Weighted cluster bounds for the Hubbard model on the three-leg ladder at n = 1

Spin-½ electrons move on an infinite one-dimensional lattice with sites A, B and C in each cell. Each cell's bonds, with the far end's cell offset in brackets, are of three types:
  α (legs): A–A(1), C–C(1), with t = 1
  β (legs): B–B(1), with t = 1
  γ (rungs): A–B, B–C, with t = 0.5
Coordination numbers are 3 for A and C, and 4 for B.

  H = −Σ_bonds t T_ij + Σ_sites (U/2) q_i²,

with T_ij = Σ_σ (c†_iσ c_jσ + h.c.) and q_i = n_i − 1. Here U = 12. There is n = 1 electron per site, and e is the ground-state energy per site. How well do clusters of 2 to 8 sites, and stars, bound e from below?

Bounds are rounded outwards (lower ones down, upper ones up), and levels are rounded down unless marked “about”. Unless stated otherwise, gaps and percentages come from the printed numbers.

Single bonds. Sharing each site's terms equally among its bonds writes H as a sum of two-site operators h.
  α, 2 per cell (1 = A, 2 = A): h = −T_12 + 2(q_1² + q_2²). With N = 0 to 4 electrons the lowest levels are 4, 1, 2 − 2√2 ≥ −0.8285, 1 and 4.
  β, 1 per cell (1 = B, 2 = B): h = −T_12 + 1.5(q_1² + q_2²). The levels are 3, 0.5, −1, 0.5 and 3.
  γ, 2 per cell (1 = A, 2 = B): h = −0.5 T_12 + 2 q_1² + 1.5 q_2². The levels are 3.5, 1.75 − 0.25√5 ≥ 1.1909, 1.75 − 0.25√65 ≥ −0.2656, 1.75 − 0.25√5 ≥ 1.1909 and 3.5.
The minima add, so e ≥ [2 × (−0.8285) − 1 + 2 × (−0.2656)]/3 ≥ −1.0628.

Stars. Give each site its own terms and half of each of its bonds. Its neighbours then enter through a single orbital 2, with hopping ½√(Σt²).
  A and C: Σt² = 2 × 1² + 0.5², so h = −0.75 T_12 + 6 q_1², with lowest levels 6, 3 − 0.75√17 ≥ −0.0924, 3 − 1.5√5 ≥ −0.3542, 3 − 0.75√17 ≥ −0.0924 and 6 for N = 0 to 4.
  B: Σt² = 2 × 1² + 2 × 0.5², so h = −√0.625 T_12 + 6 q_1², with lowest levels 6, 3 − 0.25√154 ≥ −0.1025, 3 − 0.5√46 ≥ −0.3912, 3 − 0.25√154 ≥ −0.1025 and 6 for N = 0 to 4.
So e ≥ [2 × (−0.3542) − 0.3912]/3 ≥ −0.3666.

Upper bounds come from trial states. Uncorrelated sites, filled at random so as to minimize just the on-site terms, have energy 0. A Hartree–Fock state in a doubled cell (local spins up to 0.48, hardly any net spin) gives e ≤ −0.1917. Matrix-product states of bond dimension 16, 40 and 100 give e ≤ −0.2087, −0.2330 and −0.2403. A gap is the distance from a lower bound to −0.2403, relative to the energy 0.2403 gained over the uncorrelated sites.

Anderson's clusters. Averaging a ground state over the lattice's symmetries keeps its energy and gives equivalent terms equal means. The equivalent sites are A ~ C. So if a cluster operator h has the same total coefficient, for each type of term, as one cell of H, then 3e = ⟨h⟩, which is at least the lowest level λ of h over all sectors of particle number and Sᶻ. Particle–hole symmetry makes a chemical potential unnecessary. A cluster's means refer to the lowest state of h, or to a mixture if there are several. Several clusters (I, II, …) may share h, and then their λ add. In equal sharing, each of them counts once for every symmetric copy that it has per cell. The table gives the lower bound on e when each total is shared equally, and when the shares are optimized. Sites are named by position, so B1 is site B of cell 1.
row | sites | shape | bonds | largest sector | equal weights | optimized | gap | seconds
(a) | A0 B0 A1; B0 B1 B2 | path; path | 1α 1γ; 2β | 9 | −0.6763 | −0.5563 | 132% | <0.1
(b) | A0 B0 A1; A0 B0 B1 | path; path | 1α 1γ; 1β 1γ | 9 | −0.8584 | −0.6417 | 167% | 0.1
(c) | A0 B0 A1 B1 | 4-ring | 1α 1β 2γ | 36 | −0.6173 | −0.6173 | 157% | <0.1
(d) | A0 B0 A1 B1 A2 | 4-ring, one dangling site | 2α 1β 2γ | 100 | −0.4597 | −0.4056 | 69% | 0.1
(e) | A0 B0 A1 B1 A2 B2 | two 4-rings | 2α 2β 3γ | 400 | −0.3888 | −0.3076 | 28% | 0.3
(f) | A0 A1 B1 A2 B2 A3 | 4-ring, two dangling sites | 3α 1β 2γ | 400 | −0.4541 | −0.3886 | 62% | 0.3
(g) | A0 B0 A1 B1 A2 B2 A3 | two 4-rings, one dangling site | 3α 2β 3γ | 1225 | −0.3663 | −0.2853 | 19% | 2
(h) | A0 B0 A1 B1 C1 A2 B2 | two 4-rings, one dangling site | 2α 2β 4γ | 1225 | −0.4483 | −0.3015 | 25% | 1
(i) | A0 B0 A1 B1 A2 B2 A3 B3 | three 4-rings | 3α 3β 4γ | 4900 | −0.3535 | −0.2749 | 14% | 10
With equal weights (h) loses to some smaller cluster. Optimized, (e) with 6 sites beats every equal-weight row.

Number the sites as listed, from 1. Row (a) has bonds α 13, γ 12 in I and β 12 23 in II. Its optimized weights round to
  h on I = −2 T_13 − T_12 + 9.33 q_1² + 2.67 q_3² − 0.03 q_2².
  h on II = −(T_12 + T_23)/2 + 0.72(q_1² + q_3²)/2 + 5.31 q_2².
With 0, 1, 2, … electrons the lowest levels are about 11.97, 1.99, −1.391, −1.393, −1.391, 1.99, 11.97 on I; 6.03, 0.62, 0.02, −0.276, 0.02, 0.62, 6.03 on II. The proved minima give e ≥ [−1.3932 − 0.2756]/3 ≥ −0.5563.

Row (d) has bonds α 13 35, β 24, γ 12 34. Its optimized weights round to
  h = −1.07 T_13 − 0.93 T_35 − T_24 − 0.31 T_12 − 0.69 T_34 + 1.52 q_1² + 10.56 q_3² − 0.08 q_5² + 2.8 q_2² + 3.2 q_4².
The levels are about 18.00, 7.17, 3.06, 0.50, −1.213, −1.217, −1.213, 0.50, 3.06, 7.17, 18.00. The proved minimum gives e ≥ −1.2167/3 ≥ −0.4056.

Row (e) has bonds α 13 35, β 24 46, γ 12 34 56. Its optimized weights round to
  h = −2(T_13 + T_35)/2 − (T_24 + T_46)/2 − 0.12(T_12 + T_56)/2 − 0.88 T_34 + 1.5(q_1² + q_5²)/2 + 10.5 q_3² + 0.67(q_2² + q_6²)/2 + 5.33 q_4².
The levels are about 18.00, 7.16, 1.67, 0.55, −0.09, −0.64, −0.923, −0.64, −0.09, 0.55, 1.67, 7.16, 18.00. The proved minimum gives e ≥ −0.9227/3 ≥ −0.3076.

Row (g) has bonds α 13 35 57, β 24 46, γ 12 34 56. In its certificate, h is the sum over rows of the coefficient times the average of the operators.
operators | equal share | mean at equal shares (uncertified) | optimized coefficient, rounded
T_ij on α bonds, total −2:
  T_13 | 1/3 | 0.72 | −0.57
  T_35 | 1/3 | 0.41 | −1.01
  T_57 | 1/3 | 0.74 | −0.42
T_ij on β bonds, total −1:
  T_24 | 1/2 | 0.64 | −0.48
  T_46 | 1/2 | 0.67 | −0.52
T_ij on γ bonds, total −1:
  T_12 | 1/3 | 0.21 | −0.04
  T_34 | 1/3 | 0.16 | −0.67
  T_56 | 1/3 | 0.19 | −0.29
q_i² on A and C, total 12:
  q_1² | 1/4 | 0.05 | 0.28
  q_3² | 1/4 | 0.06 | 6.66
  q_5² | 1/4 | 0.07 | 5.06
  q_7² | 1/4 | 0.04 | 0
q_i² on B, total 6:
  q_2² | 1/3 | 0.04 | 0.17
  q_4² | 1/3 | 0.08 | 5.18
  q_6² | 1/3 | 0.05 | 0.65
The levels are about 18.00, 10.63, 5.14, 0.50, −0.29, −0.60, −0.818, −0.856, −0.818, −0.60, −0.29, 0.50, 5.14, 10.63, 18.00. The proved minimum gives e ≥ −0.8559/3 = −0.2853. Equal weights let ⟨T_57⟩ exceed ⟨T_35⟩ by 0.33, and the optimum brings both to about 0.49.

Reweighting (g) gains 0.0810, or 64% of its gap at equal weights. By the unrounded bounds of separate runs, reweighting only q_i² gives 41% of that gain and only T_ij gives 8%.

The gap 0.0450 of (g) splits among the terms of H by the difference of their uncertified means:
term | coefficient per site | mean in the bound | in the best trial state | part of the gap
T_ij on α bonds | −2/3 | 0.494 | 0.425 | 0.046
T_ij on β bonds | −1/3 | 0.546 | 0.417 | 0.043
T_ij on γ bonds | −1/3 | 0.182 | 0.129 | 0.018
q_i² on A and C | 4 | 0.046 | 0.037 | −0.036
q_i² on B | 2 | 0.052 | 0.039 | −0.026

Result: −0.2749 ≤ e ≤ −0.2403, a gap of 14%. The lower bound comes from row (i), by a separate certificate that is not shown. The best mean-field energy found, −0.1917, is too high by 0.0486 to 0.0832.